Weighted Anderson clusters for the spin-½ Heisenberg triangular tube

Each cell n ∈ ℤ has spins aₙ, bₙ and cₙ of length ½ (ħ = 1), and

H = Σₙ [aₙ·aₙ₊₁ + bₙ·bₙ₊₁ + cₙ·cₙ₊₁ + aₙ·bₙ + bₙ·cₙ + aₙ·cₙ].

Bound the ground-state energy per cell, e, by sharing each coupling among its copies in a finite cluster, equally and then optimally.

Gaps come from the printed, rounded bounds.

If the translates of K add up to H, then e is at least K's lowest level. All bounds are verified and rounded outwards. On the consecutive sites a₁, b₁, c₁, a₂, b₂, c₂ (written a₁…c₂), equal shares give

K = a₁·a₂ + b₁·b₂ + c₁·c₂ + (1/2) (a₁·b₁ + a₂·b₂ + b₁·c₁ + b₂·c₂ + a₁·c₁ + a₂·c₂).

The sectors of K begin at −2.5 for total spin 0 (5 multiplets), −1.569 for 1 (9), −0.25 for 2 (5) and 1.5 for 3 (1). So e ≥ −2.5.

On a₁…b₃, equal shares give

K = (1/2) (a₁·a₂ + a₂·a₃ + b₁·b₂ + b₂·b₃ + b₁·c₁ + b₂·c₂ + a₁·c₁ + a₂·c₂) + c₁·c₂ + (1/3) (a₁·b₁ + a₂·b₂ + a₃·b₃).

The sectors of K begin at −2.192 for total spin 0 (14 multiplets), −1.965 for 1 (28), −1.191 for 2 (20), −0.166 for 3 (7) and 1.5 for 4 (1). So e ≥ −2.192.

The lowest multiplet has ⟨a₁·a₂⟩ = −0.54 and ⟨a₂·a₃⟩ = −0.36; ⟨b₁·b₂⟩ = −0.54 and ⟨b₂·b₃⟩ = −0.36; ⟨a₁·b₁⟩ = −0.29, ⟨a₂·b₂⟩ = −0.17 and ⟨a₃·b₃⟩ = −0.55; ⟨b₁·c₁⟩ = −0.138 and ⟨b₂·c₂⟩ = −0.149; ⟨a₁·c₁⟩ = −0.138 and ⟨a₂·c₂⟩ = −0.149. To first order, moving part of a positive coupling to a copy with a higher mean raises the level, though the joint optimum need not follow this for every copy. Optimizing and rounding gives

K = 0.5 a₁·a₂ + 0.5 a₂·a₃ + 0.5 b₁·b₂ + 0.5 b₂·b₃ + c₁·c₂ + 0.1 a₁·b₁ + a₂·b₂ − 0.1 a₃·b₃ + 0.4 b₁·c₁ + 0.6 b₂·c₂ + 0.4 a₁·c₁ + 0.6 a₂·c₂.

The sectors of K begin at −2.077 for total spin 0, −2.068 for 1, −1.675 for 2, −0.383 for 3 and 1.5 for 4. So e ≥ −2.077.

Matrix-product states of bond dimension χ give e ≤ −1.355 (χ = 2), −1.567 (χ = 4), −1.672 (χ = 8), −1.693 (χ = 16), −1.706 (χ = 32) and −1.708 (χ = 48). For 11 of the 25 clusters tried, picked by their results, the table has the lower bound with equal shares, that level's total spin, and the bound with optimized shares. A gap is the distance to −1.708 as a fraction of |e| ≈ 1.708.

cluster | spins | states | equal shares | total spin | gap | optimized | gap | time
a₁…c₂ | 6 | 64 | −2.5 | 0 | 46% | −2.5 | 46% | 0.03 s
a₁…a₃ | 7 | 128 | −2.268 | ½ | 33% | −2.264 | 33% | 0.04 s
c₁…a₄ | 8 | 256 | −2.071 | 1 | 21% | −2.071 | 21% | 0.08 s
b₁…a₄ | 9 | 512 | −1.980 | ½ | 16% | −1.869 | 9.4% | 0.1 s
a₁…a₄ | 10 | 1024 | −1.954 | 0 | 14% | −1.857 | 8.7% | 0.2 s
a₁…b₄ | 11 | 2048 | −1.928 | ½ | 13% | −1.849 | 8.3% | 0.5 s
a₁…c₄ | 12 | 4096 | −1.957 | 0 | 15% | −1.843 | 7.9% | 3 s
b₁…a₅ | 12 | 4096 | −1.946 | 0 | 14% | −1.847 | 8.1% | 0.9 s
c₁…b₅ | 12 | 4096 | −1.946 | 0 | 14% | −1.847 | 8.1% | 0.9 s
a₁…a₅ | 13 | 8192 | −1.900 | ½ | 11% | −1.818 | 6.4% | 1 s
a₁…b₅ | 14 | 16384 | −1.920 | 0 | 12% | −1.794 | 5.0% | 4 s

So −1.794 ≤ e ≤ −1.708. The lower bound comes from the row a₁…b₅, by a separate certificate that is not printed. Optimized, b₁…a₄ already beats the −1.900 of 13 spins with equal shares.

On a₁…b₅, the rounded shares below, listed from left to right, prove e ≥ −1.795. This cluster's −1.794 in the table above uses the shares before rounding. At the optimum, some state of the lowest level gives all copies of a term one mean. The means are uncertified.

term | copies' means at equal shares | new shares | common mean at the optimum | trial state
aₙ·aₙ₊₁ | −0.56, −0.28, −0.48, −0.35 | 0.16, 0.34, 0.34, 0.16 | −0.402 | −0.381
bₙ·bₙ₊₁ | −0.56, −0.28, −0.48, −0.35 | 0.16, 0.34, 0.34, 0.16 | −0.402 | −0.381
cₙ·cₙ₊₁ | −0.55, −0.26, −0.58 | 0.2, 0.5, 0.3 | −0.440 | −0.381
aₙ·bₙ | −0.17, −0.12, −0.24, −0.18, −0.55 | 0, 0.34, 0.41, 0.27, −0.02 | −0.225 | −0.189
bₙ·cₙ | −0.22, −0.20, −0.15, −0.18 | 0.04, 0.32, 0.44, 0.2 | −0.162 | −0.189
aₙ·cₙ | −0.22, −0.20, −0.15, −0.18 | 0.04, 0.32, 0.44, 0.2 | −0.162 | −0.189

Periodic rings have the uncertified energies per cell −1.3230 for 3 cells (above [−1.794, −1.708]), −1.8421 for 4 (below) and −1.5854 for 5 (above).

With coupling J on aₙ·cₙ, the cluster a₁…b₃ has these rounded best shares. The upper bounds use χ ≤ 16.

J | equal-share bound | shares of aₙ·aₙ₊₁ | bₙ·bₙ₊₁ | aₙ·bₙ | bₙ·cₙ | aₙ·cₙ | e ≥ | e ≤
0.25 | −2.179 | 0.6, 0.4 | 0.5, 0.5 | 0.1, 1, −0.1 | 0.3, 0.7 | 0.2, 0.05 | −2.089 | −1.750
0.5 | −2.166 | 0.6, 0.4 | 0.5, 0.5 | 0.1, 1, −0.1 | 0.3, 0.7 | 0.2, 0.3 | −2.072 | −1.712
1.5 | −2.319 | 0.5, 0.5 | 0.5, 0.5 | 0, 1, 0 | 0.25, 0.75 | 0.5, 1 | −2.184 | −1.892
2 | −2.546 | 0.4, 0.6 | 0.5, 0.5 | 0.2, 0.8, 0 | 0.3, 0.7 | 0.5, 1.5 | −2.383 | −2.177